Bounds on ground-state correlations in the Hubbard model on the zigzag ladder at n = 1/4

Spin-½ electrons move on an infinite one-dimensional lattice. The bonds are of two types:
  α (first neighbours): j–(j+1), with t = 1
  β (second neighbours): j–(j+2), with t = −0.5
Each site has four bonds.

  H = −Σ_bonds t T_ij + Σ_sites U d_i,

with T_ij = Σ_σ (c†_iσ c_jσ + h.c.), n_i = n_i↑ + n_i↓ and d_i = n_i↑ n_i↓. Here U = 4. There are n = 1/4 electrons per site, and e is the ground-state energy per site. What can be proved about ⟨d_0⟩ and ⟨S_0·S_1⟩, with S_i the spin at i, and about other local means, in any ground state averaged over the translations and point symmetries of H?

Bounds and proved ranges are rounded outwards (lower ends down, upper ends up), and a tiny safety margin can shift even round values. Percentages and ratios come from the printed numbers.

Averaging also over spin rotations changes none of the means bounded here. The state's expectation values (moments) have the given density, and obey four more kinds of constraint. Minimizing and maximizing a mean over all symmetric moments that do so is a semidefinite program, whose dual certifies the range.

Positivity: ⟨O†O⟩ ≥ 0 for every O on one bond, and for all linear combinations of the following. Operators are taken from windows: those of radius 0 to 2, counted in bonds, around the site 0 hold 1, 5 and 9 sites. The largest supplies c_i; b_i. That of radius 1 supplies S_i; {n_i, n_i²}; c_i c_i; c†_i c_j; c_i c_j; ñ_i c_j; S_i c_j; c†_i c_j c_j; S_i S_j; S_i c_l; ñ_i c_l. Here a pair i, j is a bond; l is two bonds from i; ñ_i = n_i − 1; b_iσ = (2n_i,−σ − 1)c_iσ. Adjoints and all spin components are included. Positivity is also imposed for all O on the sites 0 1 2 3. These involve 729 moments and give e ≥ −0.3751.

Energy: a ground state lies below every trial state. Uncorrelated sites, filled at random so as to minimize just the on-site terms, have energy 0. A Hartree–Fock state (local spins up to 0.12, a net spin of 0.12 per site) gives e ≤ −0.3569. Matrix-product states of bond dimension 16, 40 and 100 give e ≤ −0.3544, −0.3563 and −0.3567. So the moments' energy is held below −0.3569.

Stationarity: ⟨[H, O]⟩ = 0 for every number-conserving O. A search among O of low degree gave twelve independent equations with no new moments. Examples follow. We write P_ij = c†_i↑ c†_i↓ c_j↓ c_j↑ + h.c., X_ij = Σ_σ (c†_iσ c_jσ + h.c.) n_i,−σ, Y_ij = Σ_σ (c†_iσ c_jσ + h.c.)(n_i,−σ − n_j,−σ)², S_ij = ½ c†_i σ c_j + h.c. (σ being the Pauli matrices) and R_kij = c†_k↑ c†_k↓ (c_i↓ c_j↑ + c_j↓ c_i↑) + h.c.
O = Σ_σ n_i,−σ c†_iσ c_jσ − h.c., with i = 3, j = 2, gives after merging equivalent terms
  4⟨d_2⟩ − ⟨n_2 n_3⟩ + 4⟨S_2·S_3⟩ + 2⟨P_23⟩ − 0.5⟨X_23⟩ + 2⟨Y_23⟩ + ⟨X_13⟩ − 0.5⟨X_03⟩ + 0.25⟨n_1 T_23⟩ − 0.5⟨n_2 T_13⟩ − ⟨S_1·S_23⟩ + 2⟨S_2·S_13⟩ − 0.5⟨R_123⟩ + ⟨R_213⟩ + 0.25⟨n_3 T_25⟩ − ⟨S_3·S_25⟩ − 0.5⟨R_325⟩ = 0.
Without stationarity, the moments found at the lowest and highest ⟨d_0⟩ make it −0.01 and 0.03.
O = Σ_σ n_i,−σ c†_iσ c_jσ − h.c., with i = 4, j = 2, gives after merging equivalent terms
  −2⟨d_2⟩ + ⟨X_23⟩ + 0.5⟨n_2 n_4⟩ − 2⟨S_2·S_4⟩ − ⟨P_24⟩ + 2⟨Y_24⟩ + ⟨X_14⟩ − 0.5⟨X_04⟩ − 0.5⟨n_2 T_34⟩ + 2⟨S_2·S_34⟩ + ⟨R_234⟩ − 0.5⟨n_4 T_25⟩ + 2⟨S_4·S_25⟩ + ⟨R_425⟩ + 0.25⟨n_4 T_26⟩ − ⟨S_4·S_26⟩ − 0.5⟨R_426⟩ = 0.
Without stationarity, the moments found at the lowest and highest ⟨d_0⟩ make it 0.005 and −0.03.

Stability: the state is a ground state of H − μN for some chemical potential μ, so ⟨O†[H − μN, O]⟩ ≥ 0. This is imposed for linear combinations of one-site operators from the window of radius 1. Since μ is unknown, they have to conserve N. For Hermitian O it is the sum rule ⟨[O, [H, O]]⟩ ≥ 0:
  O = d_0 gives 2⟨X_01⟩ − ⟨X_02⟩ ≥ 0;
  O = n_0 gives 2⟨T_01⟩ − ⟨T_02⟩ ≥ 0.

The table has the proved ranges as constraints are added, and then as some are weakened again.
constraints | ⟨d_0⟩ | ⟨S_0·S_1⟩ | seconds
single bonds and energy | 0.0000 to 0.0854 | −0.1851 to 0.0492 | <0.1
positivity and energy | 0.0000 to 0.0046 | −0.0166 to 0.0216 | 5
+ stationarity | 0.0000 to 0.0035 | −0.0143 to 0.0207 | 5
+ stability | 0.0000 to 0.0035 | −0.0143 to 0.0207 | 5
no energy ceiling | 0.0000 to 0.1251 | −0.0966 to 0.0626 | 4
no energy ceiling and no stability | 0.0000 to 0.1251 | −0.0966 to 0.0626 | 4
For ⟨d_0⟩, stationarity narrows the range by 24%. With no ceiling it is 36 times as wide. For ⟨S_0·S_1⟩, stationarity narrows the range by 8.4%. With no ceiling it is 4.5 times as wide.

With all constraints, the proved ranges are these, beside uncertified values.
mean | bonds apart | proved range | best trial state
⟨d_0⟩ | 0 | 0.0000 to 0.0035 | 0.0000
⟨T_01⟩ | 1 | 0.154 to 0.346 | 0.264
⟨T_02⟩ | 1 | −0.405 to −0.023 | −0.186
⟨T_03⟩ | 2 | −0.501 to −0.355 | −0.388
⟨T_04⟩ | 2 | −0.498 to 0.154 | −0.209
⟨S_0·S_1⟩ | 1 | −0.0143 to 0.0207 | 0.0113
⟨S_0·S_2⟩ | 1 | −0.019 to 0.024 | 0.013
⟨S_0·S_4⟩ | 2 | −0.056 to 0.033 | 0.013
⟨S_0·S_3⟩ | 2 | −0.034 to 0.014 | 0.006
⟨n_0 n_1⟩ | 1 | 0.006 to 0.087 | 0.045
⟨n_0 n_2⟩ | 1 | 0.002 to 0.098 | 0.054
⟨n_0 n_3⟩ | 2 | 0.000 to 0.056 | 0.025
⟨n_0 n_4⟩ | 2 | 0.000 to 0.134 | 0.052
⟨P_01⟩ | 1 | −0.0047 to 0.0054 | 0.0000
⟨P_02⟩ | 1 | −0.005 to 0.006 | 0.000
⟨P_04⟩ | 2 | −0.007 to 0.007 | 0.000

The sign of the spin correlation is left open for ⟨S_0·S_1⟩, ⟨S_0·S_2⟩, ⟨S_0·S_4⟩ and ⟨S_0·S_3⟩. The energy itself is known to 5.1% of the 0.3569 gained over the uncorrelated sites: −0.3751 ≤ e ≤ −0.3569.